Order of two Bloch levels at k = (1, 0, 0) in a body-centred tetragonal lattice with space group I4mm

A particle in the infinite continuum has H = −∇² + V, with

V = −C₁ − 1.5 C₂
C₁ = cos x sin z + cos y sin z
C₂ = cos x cos y sin 2z

The coordinates are the phases bᵢ·r of the conventional cell's reciprocal basis, so ∇² = ∂x² + ∂y² + 1.5∂z², with energies in units of ħ²b₁²/2m. Reciprocal vectors G = (h, j, l) have integer entries with h + j + l even, and |G|² = h² + j² + 1.5l².

At Bloch vector k = (1, 0, 0), sector A is even under (x, y, z) → (−x, y, z), and odd under (−y, −x, z). Sector B is even under (y, x, z), and odd under (−y, −x, z). Bound their lowest levels, E_A and E_B, and Δ = E_B − E_A.

Bounds are rounded outwards (lower ones down, upper ones up). Percentages, and bounds on Δ for this V, come from the printed numbers.

Term by term V ≥ −(1×2 + 1.5×1) = −3.5, and subdividing the cell proves V ≥ v = −3.05.

Sector A has symmetrized waves of kinetic energy 1, 5, 5.5, …, of which nine are needed.

function | kinetic energy t | mean square
f₁ = cos x − cos y | 1 | 1
f₂ = cos 2x cos y − cos x cos 2y | 5 | 1/2
f₃ = cos 2x cos z − cos 2y cos z | 5.5 | 1/2
f₄ = cos 2x sin z − cos 2y sin z | 5.5 | 1/2
f₅ = cos x sin 2z − cos y sin 2z | 7 | 1/2
f₆ = cos 2x cos y sin 2z − cos x cos 2y sin 2z | 11 | 1/4
f₇ = cos 2x cos 3z − cos 2y cos 3z | 17.5 | 1/2
f₈ = cos x cos 4z − cos y cos 4z | 25 | 1/2
f₉ = cos 2x cos y cos 4z − cos x cos 2y cos 4z | 29 | 1/4

C₁f₁ = (1/2) f₄
C₂f₁ = −(1/2) f₅ + (1/2) f₆
Vf₁ = −0.5 f₄ + 0.75 f₅ − 0.75 f₆
C₁f₅ = (1/4) f₃ − (1/4) f₇
C₂f₅ = −(1/4) f₁ + (1/4) f₂ + (1/4) f₈ − (1/4) f₉
Vf₅ = 0.375 f₁ − 0.375 f₂ − 0.25 f₃ + 0.25 f₇ − 0.375 f₈ + 0.375 f₉

So f₁ has energy θ = 1, and squared couplings (after normalization) w₄ = 0.5²/2 = 0.125, w₅ = 0.75²/2 = 0.28125 and w₆ = 0.75²/4 = 0.140625. Orthogonal to f₁ and f₅, H ≥ t + v ≥ 5 − 3.05 = 1.95. So E = 0.854 is a lower bound if the Schur complement of H − E on f₁ and f₅ is nonnegative. Each other function lowers that by at most the product of its couplings over t + v − E, which leaves [[a, b], [b, c]], with
a = 0.146 − 0.125/1.596 − 0.140625/7.096 ≥ 0.0478
c = 3.073 − 0.0703125/1.096 − 0.03125/1.596 − 0.03125/13.596 − 0.0703125/21.096 − (9/256)/25.096 ≥ 2.9822
b = 0.375
As a > 0 and ac ≥ b², E_A ≥ 0.854. From above, f₁ + u f₅ has energy (1 + 0.75 u + 3.5 u²)/(1 + 0.5 u²), and u = −0.12 gives E_A ≤ 0.954.

Sector B starts at t = 1, 3.5, 3.5, …, of which twelve are needed.

function | t | mean square
g₁ = sin x + sin y | 1 | 1
g₂ = sin(x + y) sin z | 3.5 | 1/4
g₃ = sin(2x + y) + sin(x + 2y) | 5 | 1
g₄ = sin 2x sin z + sin 2y sin z | 5.5 | 1/2
g₅ = sin 2x cos z + sin 2y cos z | 5.5 | 1/2
g₆ = sin x cos 2z + sin y cos 2z | 7 | 1/2
g₇ = sin(2x + 2y) cos z | 9.5 | 1/4
g₈ = sin(2x + y) sin 2z + sin(x + 2y) sin 2z | 11 | 1/2
g₉ = sin(2x + y) cos 2z + sin(x + 2y) cos 2z | 11 | 1/2
g₁₀ = sin(2x − y) sin 2z − sin(x − 2y) sin 2z | 11 | 1/2
g₁₁ = sin 2x cos 3z + sin 2y cos 3z | 17.5 | 1/2
g₁₂ = sin(2x + 2y) cos 3z | 21.5 | 1/4

C₁g₁ = g₂ + (1/2) g₄
C₂g₁ = (1/4) g₈ + (1/4) g₁₀
Vg₁ = −g₂ − 0.5 g₄ − 0.375 g₈ − 0.375 g₁₀
C₁g₂ = (1/4) g₁ + (1/4) g₃ − (1/4) g₆ − (1/4) g₉
C₂g₂ = (1/8) g₅ + (1/8) g₇ − (1/8) g₁₁ − (1/8) g₁₂
Vg₂ = −0.25 g₁ − 0.25 g₃ − 0.1875 g₅ + 0.25 g₆ − 0.1875 g₇ + 0.25 g₉ + 0.1875 g₁₁ + 0.1875 g₁₂

Here θ = 1, and w₂ = 1²/4 = 0.25, w₄ = 0.5²/2 = 0.125, w₈ = 0.375²/2 = 0.0703125 and w₁₀ = 0.375²/2 = 0.0703125. Keeping g₁ and g₂, with E = 0.449 below 3.5 − 3.05:
a = 0.551 − 0.125/2.001 − 0.140625/7.501 ≥ 0.4697
c = 0.76275 − 0.0625/1.501 − (9/512)/2.001 − 0.03125/3.501 − (9/1024)/6.001 − 0.03125/7.501 − (9/512)/14.001 − (9/1024)/18.001 ≥ 0.696
b = −0.25
As a > 0 and ac ≥ b², E_B ≥ 0.449. From above, g₁ + u g₂ has energy (1 − 0.5 u + 0.875 u²)/(1 + 0.25 u²), and u = 0.39 gives E_B ≤ 0.904.

So far −0.505 ≤ Δ ≤ 0.05, which leaves the order open. Now let P project on a sector's n functions of least kinetic energy, listed above or not. Ritz's upper bound ignores the rest. Schur's lower bound keeps the couplings to them, but lowers V to −3.05 among them. Aronszajn's lowers W = V + 3.05 ≥ 0 to WP(PWP)⁻¹PW, and also bounds the second level, which Temple's inequality needs.

sector | n | Ritz (upper) | Schur | Aronszajn | Temple | (upper − best lower)/splitting | time
A | 1 | 1.00 | 0.81 | 0.82 | 0.42 | 320% | 5 ms
A | 4 | 0.98 | 0.86 | 0.86 | 0.82 | 213% | 7 ms
A | 9 | 0.91225 | 0.91190 | 0.91191 | 0.91083 | 0.60% | 5 ms
A | 21 | 0.91213 | 0.91195 | 0.91195 | 0.91110 | 0.32% | 5 ms
A | 48 | 0.9119734 | 0.9119717 | 0.9119717 | 0.9119591 | 0.0030% | 11 ms
A | 108 | 0.91197192 | 0.91197191 | 0.91197191 | 0.91197187 | 1.8×10⁻⁵% | 25 ms
B | 1 | 1.00 | 0.13 | 0.20 | no bound | 1421% | 5 ms
B | 3 | 0.91 | 0.79 | 0.80 | 0.61 | 195% | 5 ms
B | 7 | 0.874 | 0.848 | 0.848 | 0.800 | 46% | 5 ms
B | 16 | 0.85640 | 0.85553 | 0.85555 | 0.85190 | 1.5% | 7 ms
B | 36 | 0.85586 | 0.85565 | 0.85566 | 0.85437 | 0.36% | 9 ms
B | 85 | 0.8556884 | 0.8556862 | 0.8556862 | 0.8556596 | 0.0039% | 22 ms
B | 194 | 0.85568638 | 0.85568637 | 0.85568637 | 0.85568635 | 1.8×10⁻⁵% | 88 ms

Hence −0.05628555 ≤ Δ ≤ −0.05628553, and B is lower. Among all the levels at this k (uncertified), E_A is band 4 and E_B is shared by bands 2 and 3.

First-order perturbation theory gives Δ = 0, missing the splitting. Second order gives 1 − 0.125/4.5 − 0.28125/6 − 0.140625/10 ≈ 0.91128 for A, which is provably too low, by about 1.2% of |Δ|. For B it gives 1 − 0.25/2.5 − 0.125/4.5 − 0.140625/10 ≈ 0.85816, which is provably too high, by about 4.4% of |Δ|.

By Hellmann–Feynman, ⟨C⟩ is a level's slope in that term's amplitude. Every term has mean 0 in f₁ and g₁. The means in the converged states are uncertified, and the last column is proved.

term | mean in state A | in state B | Δ without the term
C₁ | 0.06 | 0.26 | [0.0468, 0.0469]
C₂ | 0.08 | 0.02 | [−0.101, −0.100]

Removing C₁ reverses the order.